Proving the ground-state spin of a ring of 7 sites with bonds to first and second neighbours as a hopping varies

The seven sites have one orbital each, and the 14 bonds are 1–2–…–7, 1–3, 1–6, 1–7, 2–4, 2–7, 3–5, 4–6 and 5–7. The Hamiltonian is H = −t Σ hᵢⱼ + U Σ nᵢ↑nᵢ↓, where hᵢⱼ = Σσ (c†ᵢσ cⱼσ + h.c.) hops along a bond. Here t = 1 and U = 8, so energies are in units of t.

Let H(λ) be this Hamiltonian with the hopping on 1–3, 1–6, 2–4, 2–7, 3–5, 4–6 and 5–7 multiplied by λ. E(S) is the finite model's lowest energy with five electrons and total spin S. Which spin is lowest at each point of 1.2 ≤ λ ≤ 2.4?

Lower bounds are rounded down, intervals where the spin is proved are rounded inwards, and those that contain a crossing outwards. Percentages come from the printed intervals.

Values on a grid prove nothing in between, but each E is a minimum of functions linear in λ, and so is concave. It therefore lies above the chord through any two lower bounds, between their points, and below the straight line ⟨H(λ)⟩ of any one trial state, whose slope is that state's hopping energy on the scaled bonds per unit λ. The lower bounds below come from verified Cholesky factorizations (the numbers of multiplets are 490 for S = 1/2 and 224 for S = 3/2; 0.7 s in all), and the lines from the lowest state at each point, rounded upwards.

λ | E(1/2) ≥ | line above E(1/2) | E(3/2) ≥ | line above E(3/2) | other spins ≥
1.2 | −7.7255 | −4.1204 − 3.0041λ | −7.2547 | −2.6863 − 3.8068λ | −5.2148
1.8 | −9.7134 | −3.1485 − 3.6471λ | −9.6038 | −2.3953 − 4.0046λ | −7.3771
1.92 | −10.1596 | −2.8841 − 3.7892λ | −10.1256 | 0.4274 − 5.4963λ | −7.8096
2 | −10.4665 | −2.6975 − 3.8844λ | −10.5665 | 0.4866 − 5.5264λ | −8.0979
2.25 | −11.9067 | 2.7057 − 6.4943λ | −11.9586 | 0.6581 − 5.6073λ | −8.9989
2.307 | −12.2787 | 2.8519 − 6.5585λ | −12.2787 | 0.6945 − 5.6233λ | −9.2043
2.4 | −12.8931 | 3.0732 − 6.6526λ | −12.8028 | 0.7519 − 5.6477λ | −9.5394

The lines above E(1/2) from λ = 1.2 and 1.8 meet at λ ≈ 1.5115, at a height of −8.6611. The nearest rival chord, under E(3/2), is at −8.4743 there and clears both ends too, so S = 1/2 on that whole interval. Between λ = 1.92 and 2, the chord under E(3/2) minus the line −2.8841 − 3.7892λ above E(1/2) goes from 0.033764 to −0.1040, which gives S = 1/2 from 1.92 up to 1.9396. Between λ = 2 and 1.92, the chord under E(1/2) minus the line 0.4866 − 5.5264λ above E(3/2) goes from 0.0997 to −0.035512, which gives S = 3/2 from 2 down to 1.942. The points were chosen one at a time, each near the middle of a long stretch that was still open. Using every interval's chords and the lines from its two ends, they decide this much:

point added | proved | share of the range left open
1.2 and 2.4 | S = 1/2 on (1.2, 1.49) and (2.36, 2.4) | 73%
2 | S = 1/2 on (1.2, 1.61) and (2.32, 2.4); S = 3/2 on (1.96, 2.18) | 41%
1.8 | S = 1/2 on (1.2, 1.89) and (2.32, 2.4); S = 3/2 on (1.95, 2.18) | 17%
2.25 | S = 1/2 on (1.2, 1.893) and (2.311, 2.4); S = 3/2 on (1.944, 2.303) | 4.9%
1.92 | S = 1/2 on (1.2, 1.9396) and (2.3102, 2.4); S = 3/2 on (1.9406, 2.3032) | 0.67%
2.307 | S = 1/2 on (1.2, 1.9396) and (2.3072, 2.4); S = 3/2 on (1.9406, 2.3067) | 0.13%

The doublet and the quartet cross somewhere in 1.9396 ≤ λ ≤ 1.9406. At λ = 1.92 their lines' slopes are −3.7892 and −5.4963, so raising λ favours the quartet. The quartet and the doublet cross somewhere in 2.3067 ≤ λ ≤ 2.3072. At λ = 2.307 their lines' slopes are −5.6233 and −6.5585, so raising λ favours the doublet.